The hyperfine ground state of an organic radical with 6 nuclei

A spin 1/2, S₁, has H = Σ A S₁·I (model values, MHz) with 1 × ³¹P (I = 1/2, A = 50), 3 × ¹⁹F (I = 1/2, A = 8) and 2 × ¹⁹F (I = 1/2, A = 3). Bound the lowest energy E₀.

Bounds are rounded outwards (lower ones down, upper ones up), term by term in the sums for δ. Errors come from the printed bounds.

E₀ is at least the sum of the minima of H's parts, and for spins a ≤ b a dot product lies between −a(b+1) and ab. Nucleus by nucleus, E₀ ≥ −50×(1/2)×(1/2 + 1) − 3×8×(1/2)×(1/2 + 1) − 2×3×(1/2)×(1/2 + 1) = −60.

Call the groups' total spins S₂ to S₄. A star of bonds has no sign problem, so by Perron–Frobenius the ground state has each at its largest size, K = 1/2 for S₂, 3×1/2 = 3/2 for S₃ and 2×1/2 = 1 for S₄. Lieb–Mattis gives its total spin, S = |1/2 + 3/2 + 1 − 1/2| = 5/2. The collinear state gives E₀ ≤ −(1/2)×(50×1/2 + 8×3/2 + 3×1) = −20, and group by group E₀ ≥ −50×(1/2)×(1/2 + 1) − 8×(1/2)×(3/2 + 1) − 3×(1/2)×(1 + 1) = −50.5.

Slice the couplings into nested layers, each with one coupling to a sum of spins S(…):
  42 S₁·S₂ ≥ −42×(1/2)×(1/2 + 1) = −31.5
  5 S₁·S(2,3) ≥ −5×(1/2)×(2 + 1) = −7.5
  3 S₁·S(2,3,4) ≥ −3×(1/2)×(3 + 1) = −6
So E₀ ≥ −45.

For spin 1/2 and A > 0 the ground state has every group up and the central spin down, mixed with single flip-flops. Its energy is −ΣAK/2 − δ, where the secular equation reads δ = Σ A²K/(2ΣAK + 2δ − A). Here 2ΣAK = 80 and A²K = 50²×1/2 = 1250, 8²×3/2 = 96, 3²×1 = 9. The right side falls with δ, so upper and lower bounds alternate, starting from half the largest A:
  δ ≤ 25 gives δ ≥ 1250/80 + 96/122 + 9/127 ≥ 15.62 + 0.78 + 0.07 = 16.47
  δ ≥ 16.47 gives δ ≤ 1250/62.94 + 96/104.94 + 9/109.94 ≤ 19.87 + 0.92 + 0.09 = 20.88
  δ ≤ 20.88 gives δ ≥ 1250/71.76 + 96/113.76 + 9/118.76 ≥ 17.419 + 0.843 + 0.075 = 18.337
  δ ≥ 18.337 gives δ ≤ 1250/66.674 + 96/108.674 + 9/113.674 ≤ 18.748 + 0.884 + 0.08 = 19.712
So E₀ ≥ −(80/4 + 19.712) = −39.712, and E₀ ≤ −38.337.

From above, couple spins of sizes a and b to c (a ⊗ b → c), step by step. In a coupled state Sᵢ acts as gᵢS(X) (projection theorem), with g = 1 at first. Joining X to Y adds the energy G times the product S(X)·S(Y), where G = Σ A gᵢgⱼ over the bonds between them:
  Align S(3,4) to 5/2: g = 2/5 for spin 1 and 3/5 for spin 3/2.
  S₁ with S₂, 1/2 ⊗ 1/2 → 0: product (0 − 0.75 − 0.75)/2 = −0.75, G = 50, energy −37.5.
So E₀ ≤ −37.5, with S = 5/2 carried by S(3,4).

Diagonalizing 4 states certifies −39.215 ≤ E₀ ≤ −39.214 MHz. Measured from the upper end, and relative to the 19.214 that it gains below the collinear state, the errors are 108% for nuclei, 59% for groups, 30% for layers, 2.6% for δ's lower bound on E₀ and 8.9% for the coupled state. At total Sᶻ = 5/2, ⟨Sᶻ⟩ ≈ −0.145 for S₁, 0.156 for S₂, 1.490 for S₃ and 0.999 for S₄.